Five protons in the 0g9/2 shell with pairing and a quadrupole force: bounds on the lowest I = 9/2 level

Five protons occupy one j = 9/2 orbit, a finite basis of 10 states, as in the simplest model of ⁹⁵Rh on a ⁹⁰Zr core. In MeV,
H = −5 n₀ − 0.65 n₂ − 0.02 n₄ + 0.48 n₆ + 0.18 n₈,
where n_J counts the pairs of angular momentum J = 0, 2, …, 8. The pair energies are those of a quadrupole–quadrupole attraction, rounded, with a further 4 MeV of attraction for J = 0. Bound E, the lowest of the three levels with total spin I = 9/2.

Bounds are rounded outwards (lower ones down, upper ones up), and the certificate's collected terms down. Gaps and percentages come from the printed numbers.

⟨H⟩ depends only on the mean n_J ≥ 0, so minimizing it under any conditions that every state obeys bounds E from below. There are 5·4/2 = 10 pairs, so E ≥ 10·(−5) = −50. Written as a sum over pairs, I² fixes X = 6 n₂ + 20 n₄ + 42 n₆ + 72 n₈ at I(I + 1) + 5·3·j(j + 1) = 99/4 + 1485/4 = 396. These sum rules give −21.51, at n₀ = 9/2 and n₈ = 11/2.

The square of the rank-k multipole operator (k = 2, …, 9) can't be negative. Recoupled into pairs, it is G_k = 5 + 2 Σ R_k(J) n_J ≥ 0, with R_k(J) = −10{9/2 9/2 J; 9/2 9/2 k} (a 6j symbol). With v particles unpaired (the seniority), the quasi-spin Casimir gives n₀ = (5 − v)(7 − v)/20. The levels divide into 1 with v = 1, 1 with v = 3 and 1 with v = 5, so n₀ ≤ 6/5.

Of these 9 inequalities the minimum violates five. Each step imposes the violated one that raises the bound most. Only the closest runners-up are named, and bounds come from the unrounded minima.
1. Imposing n₀ ≤ 6/5 gives E ≥ −7.41, at n₀ = 6/5, n₂ = 18/5 and n₈ = 26/5. In its place, G₃ (which was −9.4) would give −8.53, G₉ (which was −4.0) would give −9.63 and G₅ (which was −6.6) would give −10.93.
2. G₃ = 5 − (858 n₀ + 299 n₂ − 347 n₄ − 160 n₆ + 420 n₈)/429 is −5 there. Imposing G₃ ≥ 0 gives E ≥ −5.96, at n₀ = 6/5, n₂ ≈ 1.08, n₄ = 99/31 and n₈ ≈ 4.52. In its place, G₉ (which was −1.3) would give −6.42.
Now all 9 hold. For a certificate, subtract the conditions with rounded multipliers, collect terms, and give all 10 pairs the lowest coefficient:
H ≥ H − 3.89 (6/5 − n₀) − 0.29 G₃ − 0.0138 (X − 396)
≥ −0.6532 − 0.5300 n₀ − 0.5307 n₂ − 0.5306 n₄ − 0.2078 n₆ − 0.5297 n₈
≥ −0.6532 − 10·0.5307 ≥ −5.97. The unrounded certificate, which isn't printed, proves the stronger −5.96.
Leaving out one group at a time, the linear program falls to −7.55 without seniority and to −7.41 without the odd-rank G_k, and can spare the even-rank G_k.

Trial states in this sector bound E from above. The one of seniority 1, with n_J ≈ 1.20, 1.00, 1.80, 2.60, 3.40, gives E ≤ −4.82. One of greatest G₂, with n_J ≈ 1.12, 0.85, 2.52, 1.87, 3.64, gives E ≤ −4.63. The best I = 9/2 vector in 14 determinants (5 ms), with n_J ≈ 1.19, 0.96, 2.00, 2.36, 3.49, gives E ≤ −4.86. The best vector's excess of 1.11 MeV over −5.97 comes from the certificate's terms (multiplier times value in the unrounded state), led by 0.3229·2.36 for n₆ (69%), 0.29·1.03 for G₃ (27%) and 3.89·0.00728 for (6/5 − n₀) (3%). The other 1% is rounding and smaller terms.

For O of the form a†a†a† (T1) or a†a†a (T2), the three-body terms of O†O + OO† ≥ 0 cancel, which leaves 22 matrix conditions on the n_J, of size ≤ 5. Step 2 violates twelve, above all T2 at rank 3/2. That one implies 37 n₀ + 10 n₂ + 39 n₄ + 224 n₆ − 122 n₈ ≥ 0, where step 2 has −372, and this cut alone gives −5.46. With all 22, a minimum (uncertified) has n_J ≈ 1.20, 1.05, 2.23, 1.74, 3.78.
conditions | E ≥ | gap | time
sum rules | −21.51 | 330% | <1 ms
linear program | −5.96 | 22% | <1 ms
+ T1 | −5.38 | 10% | 20 ms
+ T2 | −5.22 | 7.1% | 40 ms
Gaps to the upper bound are shares of the 5.05 MeV of binding below 0.19, the mean energy of all states. So −5.22 ≤ E ≤ −4.86 MeV, with the lower bound from the T2 row, whose own certificate isn't printed.

Nearby spins have these numbers of levels, two lower bounds and upper bound.
I | levels | linear program | + T1, T2 | E ≤
1/2 | 1 | −1.56 | −0.25 | 0.75
3/2 | 1 | −3.14 | −2.09 | 0.01
5/2 | 2 | −3.07 | −2.12 | −1.50
7/2 | 2 | −2.97 | −2.06 | −1.92
9/2 | 3 | −5.96 | −5.22 | −4.86
11/2 | 2 | −2.63 | −1.83 | −0.64
13/2 | 2 | −2.42 | −1.62 | −1.42
15/2 | 2 | −2.17 | −1.37 | −0.67
The ground state lies at or below −4.86. Run on all 12 possible spins, listed or not, the linear program proves that it has I = 9/2, the least bound among the rest being −3.14 at I = 3/2.